Bound states of a network with nine attractive vertices and one lead

The wires are AB, AC of length 1; BD, DF, EH, HJ, HK of length 2; AG, CE, EG, FI of length 3. A half-infinite lead starts at G. A continuous ψ has the energy ∫ψ′² + Σαψ(vertex)², with α = −2 at B, D, F, H and J; α = −1 at A, C, E and K; α = 0 at G and I. Count the levels λ = −κ² below the continuum, and bound them.

Bounds on λ and κ are rounded outwards (lower ones down, upper ones up), and for the supersolution κ coth κℓ is rounded down and κ/sinh κℓ up. Percentages and factors come from the printed bounds, and are rounded up.

For given vertex values, named after the vertices, the least energy is approached with ψ linear on the wires and nearly constant on the leads:

4A²/3 − B²/2 + C²/3 − D² + E²/6 − 7F²/6 + 2G²/3 − H²/2 + I²/3 − 3J²/2 − K²/2 − 2AB − 2AC − 2AG/3 − BD − 2CE/3 − DF − 2EG/3 − EH − 2FI/3 − HJ − HK
= (1/3)(I − F)² − (3/2)(F + D/3)² − (5/6)(D + 3B/5)² − (1/5)(B + 5A)² − (3/2)(J + H/3)² − (1/2)(K + H)² + (1/6)(H − 3E)² + (19/3)(A − 3C/19 − G/19)² + (10/57)(C − 19E/10 − 3G/10)² − (59/30)(E + 13G/59)² + (43/59)G².

With six negative squares, there are exactly six negative levels.

Cutting every wire at its midpoint lowers all levels, and forcing ψ = 0 at a vertex's neighbours raises the lowest. Either way, each attractive vertex is left at the centre of a star, whose κ solves one equation.

vertex | cut star | pinned star
A | κ[2 tanh(κ/2) + tanh(3κ/2)] = 1, κ ≤ 0.693 | unbound: Σ1/ℓ = 7/3 ≥ 1
B | κ[tanh(κ/2) + tanh(κ)] = 2, κ ≤ 1.362 | κ[coth(κ) + coth(2κ)] = 2, κ ≥ 0.742
C | κ[tanh(κ/2) + tanh(3κ/2)] = 1, κ ≤ 0.816 | unbound: Σ1/ℓ = 4/3 ≥ 1
D | κ[2 tanh(κ)] = 2, κ ≤ 1.2 | κ[2 coth(2κ)] = 2, κ ≥ 0.957
E | κ[tanh(κ) + 2 tanh(3κ/2)] = 1, κ ≤ 0.544 | unbound: Σ1/ℓ = 7/6 ≥ 1
F | κ[tanh(κ) + tanh(3κ/2)] = 2, κ ≤ 1.142 | κ[coth(2κ) + coth(3κ)] = 2, κ ≥ 0.977
H | κ[3 tanh(κ)] = 2, κ ≤ 0.92 | κ[3 coth(2κ)] = 2, κ ≥ 0.517
J | κ[tanh(κ)] = 2, κ ≤ 2.066 | κ[coth(2κ)] = 2, κ ≥ 1.99
K | κ[tanh(κ)] = 1, κ ≤ 1.2 | κ[coth(2κ)] = 1, κ ≥ 0.957

So −4.27 ≤ λ₁ ≤ −3.96.

For given vertex values, the least energy plus κ²∫ψ² is a quadratic form. Its matrix Q has the diagonal α + κ×(leads) + Σκ coth κℓ and the off-diagonals −κ/sinh κℓ. At κ = 2.01, (κ coth κℓ, κ/sinh κℓ) is (2.083, 0.549) for ℓ = 1; (2.011, 0.073) for ℓ = 2; (2.010, 0.010) for ℓ = 3. Rounded down and applied to (1, 1, 1, 1, 1, 1, 1, 1, 1, 20, 1), Q gives

A: 5.176×1 − 0.549×(1 + 1) − 0.010×1 = 4.068
B: 2.094×1 − 0.549×1 − 0.073×1 = 1.472
C: 3.093×1 − 0.549×1 − 0.010×1 = 2.534
D: 2.022×1 − 0.073×(1 + 1) = 1.876
E: 5.031×1 − 0.010×(1 + 1) − 0.073×1 = 4.938
F: 2.021×1 − 0.073×1 − 0.010×1 = 1.938
G: 6.030×1 − 0.010×(1 + 1) = 6.01
H: 4.033×1 − 0.073×(1 + 20 + 1) = 2.427
I: 2.010×1 − 0.010×1 = 2
J: 0.011×20 − 0.073×1 = 0.147
K: 1.011×1 − 0.073×1 = 0.938

Such a positive vector with no negative row (a supersolution) makes Q positive semidefinite, so λ₁ ≥ −4.0401. In general Q has one negative pivot for each level below −κ². Take the pivots from A to K.

At κ = 2.001 they are 5.15, 2.02, 3.02, 2.00, 5.00, 2.00, 6.00, 4.01, 2.00, 0.0010, 0.999, and at 2 the negative one is K's −2.3, so −4.0041 ≤ λ₁ ≤ −4.0000.
At κ = 1.149 they are 2.96, 0.357, 1.20, 0.175, 2.47, 0.013, 3.40, 1.50, 0.728, −0.864, 0.138, and at 1.148 the negative ones are I's −0.22 and J's −0.86, so −1.3203 ≤ λ₂ ≤ −1.3179.
At κ = 1.025 they are 2.69, 0.122, 0.515, −1.13, 2.11, 0.152, 3.07, 1.14, 0.970, −1.00, 0.00057, and at 1.024 the negative ones are D's −1.2, J's −1.0 and K's −0.00059, so −1.0507 ≤ λ₃ ≤ −1.0485.
At κ = 0.992 they are 2.61, 0.060, −0.261, 5.12, 2.02, 0.012, 2.82, 1.05, 0.088, −1.04, −0.039, and at 0.991 the negative ones are C's −0.31, I's −0.42, J's −1.0 and K's −0.039, so −0.9841 ≤ λ₄ ≤ −0.9820.
At κ = 0.705 they are 2.05, −0.460, 0.845, −0.249, 1.23, 0.050, 1.92, 0.250, 0.0023, −15.4, −1.32, and at 0.704 the negative ones are B's −0.46, D's −0.25, I's −0.10, J's −1.3 and K's −0.33, so −0.4971 ≤ λ₅ ≤ −0.4956.
At κ = 0.414 they are 1.60, −0.924, 0.333, −0.810, 0.445, −0.689, 1.25, −0.647, 0.591, −1.08, 0.0023, and at 0.413 the negative ones are B's −0.93, D's −0.81, F's −0.69, H's −0.65, J's −1.1 and K's −0.0018, so −0.17140 ≤ λ₆ ≤ −0.17056.

Against those upper bounds, κ² of the deepest cut stars overstates the binding energies by at most 6.8%, 41%, 38%, 47%, a factor of 2.7 and a factor of 5.0, and the supersolution, with κ set just above the numerical ground state's, overstates the first by at most 1.1%.

With R the inverse of the zero-energy form's matrix, changing one α by −1/Rᵥᵥ makes that form singular, and a level passes through zero.

vertex | α | Rᵥᵥ | the count becomes
A | −1 | 11/43 | 7 for α < −54/11 ≈ −4.91
B | −2 | 60/43 | 7 for α < −163/60 ≈ −2.72
C | −1 | 167/43 | 7 for α < −210/167 ≈ −1.26
D | −2 | −30/43 | 5 for α ≥ −17/30 ≈ −0.567
E | −1 | −19/43 | 5 for α ≥ 24/19 ≈ 1.26
F | −2 | −32/43 | 5 for α ≥ −21/32 ≈ −0.656
G | 0 | 59/43 | 7 for α < −43/59 ≈ −0.729
H | −2 | 87/43 | 7 for α < −217/87 ≈ −2.49
I | 0 | 97/43 | 7 for α < −43/97 ≈ −0.443
J | −2 | −19/43 | 5 for α ≥ 5/19 ≈ 0.263
K | −1 | 1/43 | 7 for α < −44